A Landau-level droplet of five bosons at L = 18 with Coulomb repulsion: bounds from smaller clusters

Five bosons in the plane are restricted to one Landau level, with orbitals of angular momentum 0, 1, 2, … and total angular momentum L = 18, which leaves 141 states. A pair of relative angular momentum m (even) has the energy V_m = (2m − 1)!!/(2m)!!, which is 1/r in the lowest level, scaled. Bound the least interaction energy E.

Bounds are rounded outwards (lower ones down, upper ones up), the certificate's constant down, and the first term of each S(x) up. Gaps come from the printed numbers.

The energy is Σ V_m n_m, where n_m ≥ 0 is the mean number of pairs with that m, so conditions on the n_m bound it from below. The m of the 10 pairs sum to 5/2 times the part of L that isn't in the centre of mass, so Σ m n_m ≤ 5·18/2 = 45, a mean m ≤ 9/2. The optimum, on the convex hull of V_m, is n₄ = 7.5 and n₆ = 2.5, with V₄ = 35/128 and V₆ = 231/1024, so E ≥ 7.5·(35/128) + 2.5·(231/1024) → 2.61.

The guiding-centre structure factor at wave number √x is a mean square. Averaged over directions, that says S(x) = 2.5 exp(x/2) + Σ n_m L_m(x) ≥ 0, with Laguerre's L_m. With the first term rounded up, that optimum has S(0.7) ≈ 3.55 + 7.5·(−0.549) + 2.5·(−0.527) ≈ −1.9. Imposing it at 19 points up to x = 5 gives 2.84, at n₂ ≈ 3.25, n₄ ≈ 3.87 and n₈ ≈ 2.88 (rounded afterwards). The rounded certificate is V_m ≥ 0.4724 − 0.032 m + 0.12 L_m(0.8) for m = 0, 2, …, 18, so E ≥ 10·0.4724 − 0.032·45 − 0.12·3.73 ≥ 2.83. The unrounded certificate, which isn't printed, proves the stronger 2.84.

Clusters give another bound. Let e_k(M) be the least energy of k particles with angular momentum M. Any k of the five have the same energy per pair as the whole, and a mean internal M ≤ 18(k − 1)/4, so the lower convex hull of e_k over all M ≤ 18 bounds that energy. Only M near the mean are listed, but the hull also takes in the others, bounded by diagonalization or by the hull for k − 1.
k = 3, mean M ≤ 9: for M = 4 to 14, e₃ ≥ 1.5937, 1.5395, 0.9897, 0.9897, 0.9259, 0.8102, 0.8102, 0.7854, 0.6984, 0.6984, 0.6811. The hull rests on M = 9, so E ≥ (10/3)·0.8102 ≥ 2.70.
k = 4, mean M ≤ 27/2: for M = 9 to 18, e₄ ≥ 2.4446, 2.3707, 2.3125, 1.8092, 1.8092, 1.7522, 1.672, 1.569, 1.569, 1.5241. The hull rests on M = 12 and 16, so E ≥ (10/6)·[(5/8)·1.8092 + (3/8)·1.569] ≥ 2.86.

From above, the best single configuration, in the orbitals 0² 6³ (exponents are occupations), has n₀, n₂, …, n₁₄ ≈ 1.86, 3.18, 3.12, 0.48, 0.31, 0.37, 0.68, 0 and, from all its unrounded n_m, E ≤ 4.26. Diagonalization gives 0.69, 3.77, 1.90, 1.16, 1.30, 0.84, 0.26, 0.07 and E ≤ 3.35.
bound | largest matrix | E ≥ | gap/3.35 | time
pairs | 1 | 2.61 | 22% | –
pairs and S(x) | 1 | 2.84 | 15% | 2 ms
k = 3 | 24 | 2.70 | 19% | 20 ms
k = 4 | 84 | 2.86 | 15% | 20 ms

For L = 15 to 20, the best of these methods, rerun at each L, put E in [3.21, 3.50], [3.01, 3.48], [2.94, 3.42], [2.86, 3.35], [2.79, 3.28], [2.71, 2.81].